A lower bound from an effective Hamiltonian: two C–C σ bonds and one C–H σ bond of housane with its C4–C5 bond stretched to 1.70 Å

Housane (C₅H₈, SMILES C1CC2CC12, with its heavy atoms numbered from the left), with its C4–C5 bond stretched from 1.50 to 1.70 Å. Bond lengths in Å: C3–C4 1.50; C4–H11 1.08. We keep 6 electrons in 6 localized RHF/6-31G orbitals, and freeze the other 32. Filled in the mean field: 1 = σ(C3–C4), 2 = σ(C4–H11), 3 = σ(C4–C5). Empty: 4 = σ*(C4–C5), 5 = σ*(C3–C4), 6 = σ*(C4–H11).
H = Σ h_pq E_pq + ½ Σ (pq|rs) (E_pq E_rs − δ_qr E_ps), where E_pq = a†_p↑ a_q↑ + a†_p↓ a_q↓. It is defined by these rounded integrals, in millihartree, with h_pq = h_qp and (pq|rs) = (qp|rs) = (rs|pq). Any others are small, and are set to zero.
h11 = −2907, h22 = −2894, h33 = −2602, h44 = −2096, h55 = −2040, h66 = −1993, h12 = −125, h13 = −199, h14 = −70, h15 = 282, h16 = −22, h23 = −99, h24 = −46, h25 = 52, h26 = −317, h34 = −337, h35 = 39, h36 = −17, h45 = 43, h46 = −5, h56 = 19
(11|11) = 662, (11|22) = 400, (11|33) = 399, (11|44) = 415, (11|55) = 611, (11|66) = 405, (22|22) = 692, (22|33) = 381, (22|44) = 396, (22|55) = 407, (22|66) = 645, (33|33) = 557, (33|44) = 540, (33|55) = 402, (33|66) = 380, (44|44) = 564, (44|55) = 420, (44|66) = 398, (55|55) = 614, (55|66) = 413, (66|66) = 650
(12|12) = 18, (13|13) = 20, (14|14) = 17, (15|15) = 151, (16|16) = 18, (23|23) = 19, (24|24) = 23, (25|25) = 22, (26|26) = 158, (34|34) = 151, (35|35) = 15, (36|36) = 15, (45|45) = 18, (46|46) = 20, (56|56) = 21
(11|12) = 18, (11|13) = 21, (11|14) = 35, (11|23) = −6, (11|24) = −4, (11|25) = −33, (11|26) = 93, (11|34) = 78, (11|36) = −12, (11|45) = −17, (11|46) = −15, (11|56) = −7, (22|12) = 18, (22|13) = −11, (22|14) = −3, (22|15) = −99, (22|16) = 24, (22|23) = 13, (22|24) = 4, (22|26) = 3, (22|34) = 110, (22|35) = 5, (22|36) = 18, (22|45) = −7, (22|46) = 7, (22|56) = −8, (33|13) = 28, (33|14) = 13, (33|15) = −57, (33|16) = −9, (33|23) = 22, (33|24) = 28, (33|26) = 79, (33|34) = −4, (33|35) = −30, (33|36) = 7, (33|45) = −19, (33|46) = 10, (33|56) = 12, (44|13) = 25, (44|14) = 13, (44|15) = −67, (44|16) = −7, (44|23) = 15, (44|24) = 23, (44|25) = −3, (44|26) = 91, (44|34) = −8, (44|35) = −27, (44|36) = 3, (44|45) = −19, (44|46) = 5, (44|56) = 12, (55|12) = 10, (55|13) = 20, (55|14) = 31, (55|15) = 9, (55|25) = −25, (55|26) = 98, (55|34) = 80, (55|35) = −3, (55|36) = −7, (55|45) = −18, (55|46) = −12, (66|12) = 12, (66|13) = −7, (66|15) = −103, (66|16) = 18, (66|23) = 8, (66|26) = −11, (66|34) = 112, (66|36) = 14, (66|45) = −12
(12|13) = −3, (12|15) = −12, (12|16) = 15, (12|23) = −4, (12|24) = −4, (12|25) = −17, (12|26) = 9, (12|34) = 4, (12|56) = −15, (13|14) = 15, (13|15) = 11, (13|16) = −4, (13|24) = 6, (13|34) = −11, (13|35) = −13, (13|45) = −14, (14|15) = 4, (14|16) = −4, (14|23) = 3, (14|24) = 4, (14|25) = −3, (14|26) = 4, (14|34) = 6, (14|35) = −12, (14|45) = −15, (15|16) = −6, (15|24) = 3, (15|25) = −5, (15|26) = −40, (15|34) = −55, (15|35) = 4, (15|45) = 13, (15|46) = 6, (15|56) = −6, (16|25) = −14, (16|26) = −5, (16|35) = 3, (16|45) = 3, (16|56) = −18, (23|24) = 19, (23|25) = 4, (23|26) = 7, (23|34) = 8, (23|35) = −3, (23|36) = 14, (23|45) = −3, (23|46) = 15, (24|26) = 5, (24|34) = −3, (24|35) = −5, (24|36) = 14, (24|45) = −4, (24|46) = 18, (25|26) = −6, (25|34) = 3, (25|56) = 18, (26|34) = 41, (26|36) = −4, (26|45) = −7, (26|46) = −6, (26|56) = 8, (34|35) = 4, (34|36) = 5, (34|45) = −15, (34|46) = −3, (34|56) = 6, (35|45) = 13, (36|46) = 16, (46|56) = −3

The aim is a lower bound on the lowest singlet level from a small matrix. The search is for the few configurations that have to be treated exactly. The exact low levels and their states were computed first, by diagonalization. No proof relies on them, but they were used to pose the problem, and help to choose where to start, which bounds to try or keep and when to stop. A ket such as |22ud00⟩ is the normalized, spin-adapted configuration with those occupations n1, n2, …, where u and d are single electrons that raise and lower the running spin by ½ (Condon–Shortley phases, creators in orbital order). Numbers are shown rounded, so 0.00 need not be exactly zero, and bounds are rounded outwards. Any number whose inputs aren't all shown comes from unrounded values, and a list of the lowest or largest may stop within a tie.

Setting up
E₁ ≤ E₂ ≤ … are the levels of H on the 175 singlet configurations of 6 electrons.
Measure energies from ⟨222000|H|222000⟩ = 2h11 + 2h22 + 2h33 + (11|11) + (22|22) + (33|33) + 4(11|22) + 4(11|33) + 4(22|33) − 2(12|12) − 2(13|13) − 2(23|23) = −2·2907 − 2·2894 − 2·2602 + 662 + 692 + 557 + 4·400 + 4·399 + 4·381 − 2·18 − 2·20 − 2·19 = −10289. The mean field of |222000⟩, F_pq = h_pq + Σ_r n_r [(pq|rr) − ½(pr|rq)], has F11 = −685, F22 = −677, F33 = −524, F44 = 415, F55 = 612, F66 = 676, F12 = −89, F13 = −168, F23 = −73, F45 = −51 and F56 = 25, with the rest at most 7 in size.
The lowest diagonal energies:
  |222000⟩ at 0
  ⟨22ud00|H|22ud00⟩ = F44 − F33 − (33|44) + 2(34|34) = 415 + 524 − 540 + 2·151 = 701 (σ(C4–C5) → σ*(C4–C5))
  ⟨u22d00|H|u22d00⟩ = F44 − F11 − (11|44) + 2(14|14) = 415 + 685 − 415 + 2·17 = 719 (σ(C3–C4) → σ*(C4–C5))
  ⟨2u2d00|H|2u2d00⟩ = F44 − F22 − (22|44) + 2(24|24) = 415 + 677 − 396 + 2·23 = 742 (σ(C4–H11) → σ*(C4–C5))

Round 1
Gershgorin's theorem, with positive weights w, comes from a square (w_g c_f ± w_f c_g)² in the amplitudes of each two coupled configurations. Outside a chosen model space, it puts H above the diagonal matrix G_f = H_ff − R_f/w_f, with R_f = Σ |H_fg| w_g over the others outside. If the model space has m configurations, then by min-max level m + 1 is at least the lowest row G_f.
Take |222000⟩ as the model space. To reach a target t, start at w = 1 and keep raising each weight to the first whole number above R_f/(H_ff − t).
Take the target t = 0.3 H_ff − 170, the best for the fold below of ten that were tried, each raised by bisection as far as limited weights allow. 44 rows fall short, the worst needing 1385/661 = 2.1 for |22ud00⟩, 1271/673 = 1.9 for |u22d00⟩ and 1338/705 = 1.9 for |22u0d0⟩. The weights settle at 39 for |22ud00⟩; 36 for |u22d00⟩; 33 for |2u2d00⟩; 32 for |22u0d0⟩; 30 for |u220d0⟩; 28 for |u2dud0⟩; 27 for |22u00d⟩; 3 to 26 for 167 more. For example:
  |22ud00⟩: 701 − (155·36 to |u22d00⟩ + 96·30 to |u220d0⟩ + 16768 to 57 others)/39 = 54
Solving numerically puts the best energy e for the fold below near −196. For comparison, first take e = 0.
Let i and j run over a model space, and on the span of the other configurations let H be at least a diagonal matrix with entries b_f > e. Completing the square in their amplitudes folds them into the effective Hamiltonian M_ij = H_ij − Σ_f H_if H_fj/(b_f − e) (Löwdin's partitioning). As H − e has no more negative eigenvalues than M − e, and M falls as e rises, level k is at least the lesser of e and M's k-th eigenvalue.
Fold into |222000⟩, with b_f = 0.3 H_ff − 170 and e = 0. The largest terms:
  |220200⟩: coupling 151; H_ff = 1141, b_f − e = 172
  |202002⟩: coupling 158; H_ff = 1784, b_f − e = 365
  |u2dud0⟩: coupling 67; H_ff = 1292, b_f − e = 218
  |022020⟩: coupling 151; H_ff = 1728, b_f − e = 348
Then:
  M11 = 0 − 151²/172 − 158²/365 − 151²/348 − … = −349.3
So E₁ ≥ −349.3. As e falls from 0, M rises at the rate Σ H_1f²/(b_f − e)² = 1.46 at first, so the two meet below −349/2.46 = −141, rounded up.
Fold into |222000⟩, with b_f = 0.3 H_ff − 170 and e = −196. The largest terms:
  |220200⟩: coupling 151; H_ff = 1141, b_f − e = 368
  |202002⟩: coupling 158; H_ff = 1784, b_f − e = 561
  |u2udd0⟩: coupling −74; H_ff = 1550, b_f − e = 491
  |022020⟩: coupling 151; H_ff = 1728, b_f − e = 544
Then:
  M11 = 0 − 151²/368 − 158²/561 − 151²/544 − … = −196.53
So E₁ ≥ −196.6.
A configuration with the coupling v to M's eigenvector costs the bound v²/(b_f − e), against a second-order estimate of v²/(H_ff − e). Moving it into the model space should save about the difference, but moving in a low configuration may instead raise every b_f.
Candidates:
  |22ud00⟩: H_ff = 701, v = 1.4, cost 0.008, estimate 0.002
  |220200⟩: H_ff = 1141, v = 151, cost 62, estimate 17
  |202002⟩: H_ff = 1784, v = 158, cost 44, estimate 13
  |u22d00⟩: H_ff = 719, v = 0, cost 0, estimate 0
Moving in each one, with a new scan of the targets for each:
  |22ud00⟩, with t = 0.2 H_ff + 30: E₁ ≥ −182
  |220200⟩, with t = 0.4 H_ff − 310: E₁ ≥ −153
  |202002⟩, with t = 0.2 H_ff − 30: E₁ ≥ −172
  |u22d00⟩, with t = 0.3 H_ff − 130: E₁ ≥ −186

Round 2
Take |222000⟩ and |220200⟩ as the model space.
Take the target t = 0.4 H_ff − 310. 48 rows fall short, the worst needing 1381/731 = 1.9 for |22ud00⟩, 1317/768 = 1.7 for |22u0d0⟩ and 1861/1085 = 1.7 for |u2dud0⟩. The weights settle at 40 for |22ud00⟩; 37 for |u22d00⟩; 35 for |2u2d00⟩; 34 for |22u0d0⟩; 33 for |u220d0⟩; 32 for |u2dud0⟩; 31 for |22u00d⟩; 3 to 30 for 166 more. For example:
  |22ud00⟩: 701 − (155·37 to |u22d00⟩ + 96·33 to |u220d0⟩ + 20023 to 56 others)/40 = −22
Fold into |222000⟩ and |220200⟩, with b_f = 0.4 H_ff − 310 and e = −153. The largest terms:
  |202002⟩: couplings 158, 0; H_ff = 1784, b_f − e = 557
  |200202⟩: couplings 0, 158; H_ff = 2935, b_f − e = 1017
  |u2d200⟩: couplings −8.5, −215; H_ff = 1280, b_f − e = 355
  |u2udd0⟩: couplings −74, −95; H_ff = 1550, b_f − e = 463
  |022020⟩: couplings 151, 0; H_ff = 1728, b_f − e = 534
Then:
  M11 = 0 − 158²/557 − 151²/534 − 67²/360 − … = −139.7
  M22 = 1141 − 215²/355 − 158²/1017 − 151²/989 − … = 885.7
  M12 = 151 − 74·95/463 − 47·71/480 − 8.5·215/355 + … = 117.2
M's lower triangle:
  |222000⟩: −139.7
  |220200⟩: 117.2, 885.7
Its eigenvalues are −152.9 and 898.9. So E₁ ≥ −153.
The eigenvector for E₁ is (0.99, −0.11). Candidates:
  |22ud00⟩: H_ff = 701, v = 1.9, cost 0.029, estimate 0.004
  |202002⟩: H_ff = 1784, v = 157, cost 44, estimate 13
  |u22d00⟩: H_ff = 719, v = −1.7, cost 0.023, estimate 0.003
  |u2dud0⟩: H_ff = 1292, v = 64, cost 11, estimate 2.8
  |022020⟩: H_ff = 1728, v = 150, cost 42, estimate 12
Moving in each pair, with a new scan of the targets for each:
  |22ud00⟩ and |202002⟩, with t = 0.3 H_ff − 110: E₁ ≥ −119.5
  |22ud00⟩ and |u22d00⟩, with t = 0.4 H_ff − 260: E₁ ≥ −143.3
  |22ud00⟩ and |u2dud0⟩, with t = 180: E₁ ≥ −126.5
  |22ud00⟩ and |022020⟩, with t = 0.3 H_ff − 100: E₁ ≥ −118.4
  |202002⟩ and |u22d00⟩, with t = 150: E₁ ≥ −114.4
  |202002⟩ and |u2dud0⟩, with t = 0.4 H_ff − 290: E₁ ≥ −113.9
  |202002⟩ and |022020⟩, with t = 0.3 H_ff − 150: E₁ ≥ −94.9
  |u22d00⟩ and |u2dud0⟩, with t = 0.4 H_ff − 260: E₁ ≥ −135.7
  |u22d00⟩ and |022020⟩, with t = 0.4 H_ff − 270: E₁ ≥ −119.9
  |u2dud0⟩ and |022020⟩, with t = 90: E₁ ≥ −103.0

Round 3
Take |222000⟩, |220200⟩, |202002⟩ and |022020⟩ as the model space.
Take the target t = 0.3 H_ff − 150. 40 rows fall short, the worst needing 1381/641 = 2.2 for |22ud00⟩, 1271/669 = 1.9 for |2u2d00⟩ and 1301/685 = 1.9 for |22u0d0⟩. The weights settle at 34 for |22ud00⟩; 31 for |u22d00⟩; 29 for |2u2d00⟩; 27 for |22u0d0⟩; 26 for |u220d0⟩; 24 for |22u00d⟩; 23 for |u2dud0⟩; 2 to 22 for 164 more. For example:
  |22ud00⟩: 701 − (155·31 to |u22d00⟩ + 96·26 to |u220d0⟩ + 14299 to 56 others)/34 = 66
Fold into |222000⟩, |220200⟩, |202002⟩ and |022020⟩, with b_f = 0.3 H_ff − 150 and e = −94.9. The largest terms:
  |200202⟩: couplings 0, 158, 151, 0; H_ff = 2935, b_f − e = 825
  |u2d200⟩: couplings −8.5, −215, 0, 0; H_ff = 1280, b_f − e = 329
  |u2udd0⟩: couplings −74, −95, 0, −95; H_ff = 1550, b_f − e = 410
  |u2d020⟩: couplings −5.7, 0, 0, −216; H_ff = 1606, b_f − e = 427
  |020220⟩: couplings 0, 151, 0, 151; H_ff = 2865, b_f − e = 804
  |002022⟩: couplings 0, 0, 151, 158; H_ff = 3518, b_f − e = 1000
Then:
  M11 = 0 − 74²/410 − 67²/332.5 − 55²/342 − … = −58.2
  M22 = 1141 − 215²/329 − 158²/825 − 151²/804 − … = 856.3
  M33 = 1784 − 151²/825 − 110²/502 − 151²/1000 − … = 1642.9
  M44 = 1728 − 216²/427 − 116²/471 − 151²/804 − … = 1475.7
  M24 = 0 − 151·151/804 − 95·95/410 − 27·27/332.5 + … = −58.8
M's lower triangle:
  |222000⟩: −58.2
  |220200⟩: 113.05, 856.3
  |202002⟩: 141.9, −43.6, 1642.94
  |022020⟩: 118.9, −58.8, −36.4, 1475.7
Its eigenvalues are −94.8, 866.0, 1485.9 and 1659.6. So E₁ ≥ −94.9.

A trial state for E₁
Let ψ be the normalized lowest state in a trial space of selected configurations, with the mean μ (an upper bound), the residual r = (H − μ)ψ and the variance σ² = |r|². Select |222000⟩, |220200⟩, |202002⟩ and |022020⟩. Then μ = −45.7 and σ² = 20900. Here ψ = 0.98|222000⟩ − 0.13|220200⟩ − 0.09|202002⟩ − 0.08|022020⟩.

Result
So E₁ lies in [−94.9, −45.7], a window of 49.2. Diagonalization gives E₁ = −57.7 and E₂ = 499 (computed).

A second case: two C–C σ bonds and one C–H σ bond of housane with its C2–H9 bond stretched to 1.25 Å

Housane (C₅H₈, SMILES C1CC2CC12, with its heavy atoms numbered from the left), with its C2–H9 bond stretched from 1.09 to 1.25 Å. Bond lengths in Å: C1–C2 1.54; C2–C3 1.52. We keep 6 electrons in 6 localized RHF/6-31G orbitals, and freeze the other 32. Filled in the mean field: 1 = σ(C2–C3), 2 = σ(C1–C2), 3 = σ(C2–H9). Empty: 4 = σ*(C2–H9), 5 = σ*(C1–C2), 6 = σ*(C2–C3).
Now H has these integrals:
h11 = −2925, h22 = −2888, h33 = −2709, h44 = −2093, h55 = −2037, h66 = −2043, h12 = −183, h13 = −111, h14 = −18, h15 = 44, h16 = −310, h23 = −114, h24 = −20, h25 = 329, h26 = −45, h34 = −364, h35 = 33, h36 = −38, h56 = −31
(11|11) = 684, (11|22) = 402, (11|33) = 384, (11|44) = 401, (11|55) = 408, (11|66) = 625, (22|22) = 671, (22|33) = 383, (22|44) = 400, (22|55) = 613, (22|66) = 411, (33|33) = 626, (33|44) = 598, (33|55) = 388, (33|66) = 393, (44|44) = 616, (44|55) = 408, (44|66) = 413, (55|55) = 609, (55|66) = 418, (66|66) = 621
(12|12) = 15, (13|13) = 16, (14|14) = 18, (15|15) = 17, (16|16) = 154, (23|23) = 16, (24|24) = 18, (25|25) = 154, (26|26) = 17, (34|34) = 161, (35|35) = 19, (36|36) = 19, (45|45) = 21, (46|46) = 22, (56|56) = 20
(11|12) = 23, (11|13) = 13, (11|15) = −12, (11|16) = −6, (11|23) = −5, (11|24) = −13, (11|25) = −88, (11|26) = 28, (11|34) = 99, (11|35) = 11, (11|36) = 30, (11|45) = 23, (11|46) = 9, (11|56) = −15, (22|12) = 24, (22|13) = −4, (22|14) = −13, (22|15) = −27, (22|16) = 85, (22|23) = 15, (22|26) = 12, (22|34) = 99, (22|35) = −29, (22|36) = −10, (22|45) = −8, (22|46) = −22, (22|56) = −15, (33|13) = 21, (33|14) = 24, (33|15) = 9, (33|16) = 88, (33|23) = 22, (33|24) = 25, (33|25) = −91, (33|26) = −9, (33|34) = −3, (33|35) = −5, (33|36) = 6, (33|45) = −9, (33|46) = 10, (33|56) = 16, (44|12) = 4, (44|13) = 15, (44|14) = 18, (44|15) = 4, (44|16) = 100, (44|23) = 16, (44|24) = 19, (44|25) = −102, (44|26) = −4, (44|36) = 3, (44|45) = −3, (44|46) = 3, (44|56) = 12, (55|12) = 18, (55|14) = −8, (55|15) = −21, (55|16) = 92, (55|23) = 10, (55|26) = 8, (55|34) = 105, (55|35) = −21, (55|36) = −6, (55|46) = −18, (55|56) = −9, (66|12) = 17, (66|13) = 8, (66|15) = −8, (66|16) = −3, (66|24) = −8, (66|25) = −97, (66|26) = 21, (66|34) = 107, (66|35) = 6, (66|36) = 22, (66|45) = 18, (66|46) = 3, (66|56) = −9
(12|14) = −4, (12|15) = −14, (12|16) = 7, (12|24) = −4, (12|25) = −7, (12|26) = 15, (12|34) = 5, (12|56) = −15, (13|14) = 15, (13|15) = 3, (13|16) = 11, (13|25) = −3, (13|34) = 8, (13|35) = 3, (13|36) = 15, (13|46) = 15, (14|15) = 5, (14|16) = 6, (14|24) = 5, (14|34) = −3, (14|36) = 14, (14|46) = 18, (14|56) = 4, (15|16) = −4, (15|26) = −14, (15|35) = 4, (15|46) = 4, (15|56) = 17, (16|23) = 3, (16|25) = −45, (16|26) = −3, (16|34) = 43, (16|36) = −5, (16|45) = 6, (16|46) = −5, (16|56) = 4, (23|24) = 15, (23|25) = −11, (23|26) = −3, (23|34) = 8, (23|35) = −15, (23|36) = −3, (23|45) = −15, (24|25) = −6, (24|26) = −5, (24|34) = −3, (24|35) = −14, (24|45) = −18, (24|56) = 4, (25|26) = −4, (25|34) = −44, (25|35) = −5, (25|45) = −5, (25|46) = 6, (25|56) = −4, (26|36) = 4, (26|45) = 4, (26|56) = −17, (34|35) = −5, (34|36) = 5, (34|45) = 6, (34|46) = −6, (35|36) = 5, (35|45) = 17, (35|46) = 3, (36|45) = 3, (36|46) = 18

The aim is a lower bound on the lowest singlet level from a small matrix. The search is for the few configurations that have to be treated exactly. Again the exact levels and states were used to pose the problem, and help to choose where to start, which bounds to try or keep and when to stop.

Setting up
E₁ ≤ E₂ ≤ … are the levels of H on the 175 singlet configurations of 6 electrons.
Measure energies from ⟨222000|H|222000⟩ = 2h11 + 2h22 + 2h33 + (11|11) + (22|22) + (33|33) + 4(11|22) + 4(11|33) + 4(22|33) − 2(12|12) − 2(13|13) − 2(23|23) = −2·2925 − 2·2888 − 2·2709 + 684 + 671 + 626 + 4·402 + 4·384 + 4·383 − 2·15 − 2·16 − 2·16 = −10481. The mean field of |222000⟩ has F11 = −700, F22 = −678, F33 = −581, F44 = 508, F55 = 591, F66 = 625, F12 = −136, F13 = −85, F23 = −87, F45 = 18, F46 = −12 and F56 = −56, with the rest at most 1 in size.
The lowest diagonal energies:
  |222000⟩ at 0
  ⟨22ud00|H|22ud00⟩ = F44 − F33 − (33|44) + 2(34|34) = 508 + 581 − 598 + 2·161 = 813 (σ(C2–H9) → σ*(C2–H9))
  ⟨22u0d0|H|22u0d0⟩ = F55 − F33 − (33|55) + 2(35|35) = 591 + 581 − 388 + 2·19 = 822 (σ(C2–H9) → σ*(C1–C2))
  ⟨2u2d00|H|2u2d00⟩ = F44 − F22 − (22|44) + 2(24|24) = 508 + 678 − 400 + 2·18 = 822 (σ(C1–C2) → σ*(C2–H9))
  |u22d00⟩ at 843, |22u00d⟩ at 851

Round 1
Take |222000⟩ as the model space.
Take the target t = 30, the best for the fold below of ten that were tried, each raised by bisection as far as limited weights allow. 19 rows fall short, the worst needing 1256/783 = 1.6 for |22ud00⟩, 1262/792 = 1.6 for |22u0d0⟩ and 1272/792 = 1.6 for |2u2d00⟩. The weights settle at 2 to 3 for 51 rows; 1 elsewhere. For example:
  |22ud00⟩: 813 − (73·3 to |2u20d0⟩ + 71·3 to |u2200d⟩ + 1867 to 56 others)/3 = 47
Solving numerically puts the best energy e for the fold below near −147. For comparison, first take e = 0.
Fold into |222000⟩, with b_f = G_f and e = 0. The largest terms:
  |220200⟩: coupling 161; H_ff = 1350, b_f − e = 425
  |202020⟩: coupling 154; H_ff = 1674, b_f − e = 704
  |ud20ud⟩: coupling 59; H_ff = 1563, b_f − e = 114
  |022002⟩: coupling 154; H_ff = 1763, b_f − e = 795
Then:
  M11 = 0 − 161²/425 − 154²/704 − 59²/114 − … = −211.82
So E₁ ≥ −211.9. As e falls from 0, M rises at the rate Σ H_1f²/(b_f − e)² = 0.76 at first, so the two meet below −212/1.76 = −120.
Fold into |222000⟩, with b_f = G_f and e = −147. The largest terms:
  |220200⟩: coupling 161; H_ff = 1350, b_f − e = 572
  |202020⟩: coupling 154; H_ff = 1674, b_f − e = 851
  |ud20ud⟩: coupling 59; H_ff = 1563, b_f − e = 261
  |022002⟩: coupling 154; H_ff = 1763, b_f − e = 942
Then:
  M11 = 0 − 161²/572 − 154²/851 − 154²/942 − … = −147.8
So E₁ ≥ −147.8.
Candidates:
  |22ud00⟩: H_ff = 813, v = −1.4, cost 0.010, estimate 0.002
  |220200⟩: H_ff = 1350, v = 161, cost 45, estimate 17
  |2u2d00⟩: H_ff = 822, v = 0, cost 0, estimate 0
  |202020⟩: H_ff = 1674, v = 154, cost 28, estimate 13
Moving in each one, with a new scan of the targets for each:
  |22ud00⟩, with t = 50: E₁ ≥ −144
  |220200⟩, with t = 40: E₁ ≥ −119
  |2u2d00⟩, with t = 50: E₁ ≥ −145
  |202020⟩, with t = 40: E₁ ≥ −131

Round 2
Take |222000⟩ and |220200⟩ as the model space.
Take the target t = 40. 17 rows fall short, the worst needing 1253/773 = 1.6 for |22ud00⟩, 1253/782 = 1.6 for |22u0d0⟩ and 1261/782 = 1.6 for |2u2d00⟩. The weights settle at 2 to 3 for 51 rows; 1 elsewhere. For example:
  |22ud00⟩: 813 − (73·3 to |2u20d0⟩ + 71·3 to |u2200d⟩ + 1864 to 55 others)/3 = 48
Fold into |222000⟩ and |220200⟩, with b_f = G_f and e = −119. The largest terms:
  |2ud200⟩: couplings 4.2, −105; H_ff = 1473, b_f − e = 565
  |2uudd0⟩: couplings −52, −76; H_ff = 1641, b_f − e = 370
  |202020⟩: couplings 154, 0; H_ff = 1674, b_f − e = 823
  |u2ud0d⟩: couplings 50, 74; H_ff = 1684, b_f − e = 408
  |022002⟩: couplings 154, 0; H_ff = 1763, b_f − e = 914
Then:
  M11 = 0 − 154²/823 − 154²/914 − 59²/233 − … = −104.2
  M22 = 1350 − 105²/565 − 103²/604 − 154²/1399 − … = 1227.2
  M12 = 161 − 52·76/370 − 50·74/408 − 58·14/561 + … = 137.4
M's lower triangle:
  |222000⟩: −104.2
  |220200⟩: 137.4, 1227.2
Its eigenvalues are −118.2 and 1241.2. So E₁ ≥ −119.
The eigenvector for E₁ is (0.99, −0.10). Candidates:
  |22ud00⟩: H_ff = 813, v = −1.7, cost 0.017, estimate 0.003
  |2u2d00⟩: H_ff = 822, v = 1.1, cost 0.008, estimate 0.001
  |202020⟩: H_ff = 1674, v = 153, cost 29, estimate 13
  |ud20ud⟩: H_ff = 1563, v = 58.7, cost 15, estimate 2.05
  |022002⟩: H_ff = 1763, v = 153, cost 26, estimate 12
Moving in each pair, with a new scan of the targets for each:
  |22ud00⟩ and |2u2d00⟩, with t = 260: E₁ ≥ −114.0
  |22ud00⟩ and |202020⟩, with t = 260: E₁ ≥ −96.5
  |22ud00⟩ and |ud20ud⟩, with t = 60: E₁ ≥ −111.3
  |22ud00⟩ and |022002⟩, with t = 240: E₁ ≥ −100.5
  |2u2d00⟩ and |202020⟩, with t = 250: E₁ ≥ −96.1
  |2u2d00⟩ and |ud20ud⟩, with t = 60: E₁ ≥ −101.9
  |2u2d00⟩ and |022002⟩, with t = 230: E₁ ≥ −99.5
  |202020⟩ and |ud20ud⟩, with t = 40: E₁ ≥ −86.9
  |202020⟩ and |022002⟩, with t = 0.4 H_ff − 200: E₁ ≥ −80.9
  |ud20ud⟩ and |022002⟩, with t = 0.4 H_ff − 190: E₁ ≥ −101.1

Round 3
Take |222000⟩, |220200⟩, |202020⟩ and |022002⟩ as the model space.
Take the target t = 0.4 H_ff − 200. 53 rows fall short, the worst needing 1253/688 = 1.8 for |22ud00⟩, 1238/693 = 1.8 for |22u0d0⟩ and 1254/693 = 1.8 for |2u2d00⟩. The weights settle at 37 for |22ud00⟩ and |22u0d0⟩; 36 for |2u20d0⟩; 35 for |2u2d00⟩ and |22u00d⟩; 34 for |u22d00⟩ and |u2200d⟩; 3 to 33 for 164 more. For example:
  |22ud00⟩: 813 − (73·36 to |2u20d0⟩ + 71·34 to |u2200d⟩ + 20205 to 55 others)/37 = 131
Fold into |222000⟩, |220200⟩, |202020⟩ and |022002⟩, with b_f = 0.4 H_ff − 200 and e = −80.9. The largest terms:
  |2uudd0⟩: couplings −52, −76, −76, 0; H_ff = 1641, b_f − e = 537
  |200220⟩: couplings 0, 154, 161, 0; H_ff = 3036, b_f − e = 1095
  |ud2020⟩: couplings 0, 0, −175, 0; H_ff = 1715, b_f − e = 567
  |ud2002⟩: couplings 4.2, 0, 0, −173; H_ff = 1765, b_f − e = 587
  |020202⟩: couplings 0, 154, 0, 161; H_ff = 3123, b_f − e = 1130
  |002022⟩: couplings 0, 0, 154, 154; H_ff = 3439, b_f − e = 1256.5
Then:
  M11 = 0 − 58²/426 − 57²/444 − 59²/506 − … = −40.2
  M22 = 1350 − 105²/470 − 103²/478.5 − 154²/1095 − … = 1221.1
  M33 = 1674 − 175²/567 − 161²/1095 − 109²/529 − … = 1514.7
  M44 = 1763 − 173²/587 − 161²/1130 − 109²/556.5 − … = 1610.9
  M23 = 0 − 154·161/1095 − 76·76/537 − 8.5·16/210 + … = −36.1
M's lower triangle:
  |222000⟩: −40.24
  |220200⟩: 144.3, 1221.1
  |202020⟩: 136.0, −36.1, 1514.7
  |022002⟩: 137.9, −34.5, −30.5, 1610.9
Its eigenvalues are −80.9, 1234.95, 1525.6 and 1626.8. So E₁ ≥ −80.9.

A trial state for E₁
Select |222000⟩, |220200⟩, |202020⟩ and |022002⟩. Then μ = −45.48 and σ² = 19600. Here ψ = 0.99|222000⟩ − 0.11|220200⟩ − 0.09|202020⟩ − 0.08|022002⟩.
The largest |r| are 56 on |ud20ud⟩, 54 on |2udud0⟩ and 54 on |u2du0d⟩. Totals above each cut:
  above 50: three configurations, gain 6.0, share 46%
  above 30: eight configurations, gain 8.9, share 76%
  above 10: 25 configurations, gain 11, share 97%
  above 5: 34 configurations, gain 11, share 99.1%
Here the gains are second-order estimates, and the shares are parts of |r|². Add all above 10, and then any whose new residuals are above it, which takes the trial space from four to 33 configurations. Then μ = −55.38 and σ² = 870.

Result
So E₁ lies in [−80.9, −55.3], a window of 25.6. Diagonalization gives E₁ = −55.76 and E₂ = 616 (computed).